Band bottom of a body-centred cubic array of quantum dots with space group Im3̄m

A particle in the infinite continuum has H = −∇²/(4π²) + V. The cell is spanned by perpendicular vectors of length 1, with the extra translation (1/2, 1/2, 1/2). With centres in fractional coordinates, V = −0.8 in balls of radius 0.12 centred at (1/4, 1/4, 1/4), (1/4, 1/4, 3/4), (1/4, 3/4, 1/4) and (1/4, 3/4, 3/4); V = −0.8 in balls of radius 0.08 centred at (0, 0, 1/2), (0, 1/2, 0) and (0, 1/2, 1/2); and V = 0 elsewhere. Bound its least energy E₀.

Bounds are rounded outwards (lower ones down, upper ones up), and each term in a sum's upper bound is rounded up. Percentage widths come from the printed numbers.

The balls fill f = 8×(4π/3)×0.12³ ≈ 0.0579058 and 6×(4π/3)×0.08³ ≈ 0.012868 of the cell. So ⟨V⟩ ≈ −0.05661904, its variance is σ² ≈ 0.04209, and −0.8 ≤ E₀ ≤ −0.05661. Wave vectors are listed in the reciprocal basis, so exp(2πi G·r) is periodic for integers G = (h, j, l) with h + j + l even, and |G|² = h² + j² + l². The ground state is periodic, and every wave but the constant has kinetic energy t = |G|² ≥ 2. Temple's bound is ⟨V⟩ − σ²/(2 − 0.8 − ⟨V⟩) ≥ −0.0902. Capping all those t at 2 lowers H to 2 + V minus 2 times the projector on the constant. So E is a lower bound if 2 + V − E is positive, with harmonic mean at least 2. At E = −0.08793 that mean is 1/(0.0579058/1.28793 + 0.012868/1.28793 + 0.9292262/2.08793) ≈ 2.000007.

The Fourier coefficients are V(G) = Σ V f F S, where F = 3(sin x − x cos x)/x³ at x = 2π|G| × radius, and S is the mean of exp(−2πi G·r) over the centres. Let w sum |V(G)|² over a set of equivalent G, so that by Parseval the w total σ². Off the constant, H ≥ t − 0.8, so by the Schur complement any E below 1.2 with Σ w/(t − 0.8 − E) ≤ ⟨V⟩ − E is a lower bound. Try E = −0.06168, with F and w calculated from unrounded values:

G | count | t | x | F | S | w | w/(t − 0.73832) ≤
(1, 1, 0) | 12 | 2 | 1.07, 0.71 | 0.891, 0.950 | 0, −0.333 | 0.000128 | 0.000102
(2, 0, 0) | 6 | 4 | 1.51, 1.01 | 0.790, 0.903 | −1, 1 | 0.0044784 | 0.001374
(2, 1, 1) | 24 | 6 | 1.85, 1.23 | 0.698, 0.856 | 0, −0.333 | 0.000207 | 0.000040
(2, 2, 0) | 12 | 8 | 2.13, 1.42 | 0.613, 0.812 | 1, 1 | 0.01622 | 0.002234
(3, 1, 0) | 24 | 10 | 2.38, 1.59 | 0.536, 0.769 | 0, −0.333 | 0.000167 | 0.000019
(2, 2, 2) | 8 | 12 | 2.61, 1.74 | 0.465, 0.728 | −1, 1 | 0.00157 | 0.000140
(3, 2, 1) | 48 | 14 | 2.82, 1.88 | 0.400, 0.688 | 0, −0.333 | 0.000268 | 0.000021
(4, 0, 0) | 6 | 16 | 3.02, 2.01 | 0.341, 0.650 | 1, 1 | 0.003033 | 0.000199

The remaining 0.0160186, or 38% of σ², has t ≥ 18 and adds at most 0.000928. The total, 0.005057, is under ⟨V⟩ − E ≥ 0.005060, so E₀ ≥ −0.06168, which beats −0.08793.

Now keep all waves below t = Λ, and write [g] for a function's matrix in them. Schur's bound subtracts ([V²] − [V]²)/(Λ − 0.8 − E) from [V]. Capping the kinetic energy at Λ replaces [V] by [1/(Λ + V − E)]⁻¹ − Λ + E, since a positive g is at least [1/g]⁻¹. Either way, E is a lower bound if t plus that matrix has no eigenvalue below E.

waves | Λ | Ritz (upper) | Schur | capped | width/(⟨V⟩ − E₀) | time
1 | 2 | −0.056 | −0.090 | −0.088 | 769% | 3 ms
13 | 4 | −0.056 | −0.070 | −0.070 | 336% | 3 ms
55 | 10 | −0.0600 | −0.0626 | −0.0625 | 60% | 7 ms
141 | 18 | −0.0604 | −0.0616 | −0.0615 | 26% | 28 ms
381 | 34 | −0.06073 | −0.06108 | −0.06108 | 8.4% | 0.2 s
959 | 62 | −0.06078 | −0.06094 | −0.06094 | 3.8% | 1.9 s

So −0.06094 ≤ E₀ ≤ −0.06078. The table's percentages take ⟨V⟩ − E₀ as 0.00416096. From 141 waves on, the width falls about as Λ^−1.6. The Ritz state has kinetic energy 0.0045, and 6.8% and 1.4% of its weight in the two sets of balls, which fill 5.8% and 1.3%.

Second-order perturbation theory has Σw/t ≈ 0.000064 + 0.001120 + 0.000035 + 0.002028 + 0.000017 + 0.000131 + 0.000019 + 0.000190, plus at most 0.000890. Its energy, in [−0.06112, −0.06022], isn't placed on either side of E₀ by these bounds.

At other strengths:

V scaled by | ⟨V⟩ | capped, one wave | E₀ from 381 waves
−1 | 0.05662 | 0.04104 | [0.05275, 0.05305]
0.25 | −0.01415 | −0.01560 | [−0.014419, −0.014398]
1 | −0.05662 | −0.08793 | [−0.06108, −0.06073]
4 | −0.22648 | −1.50164 | [−0.3184, −0.3108]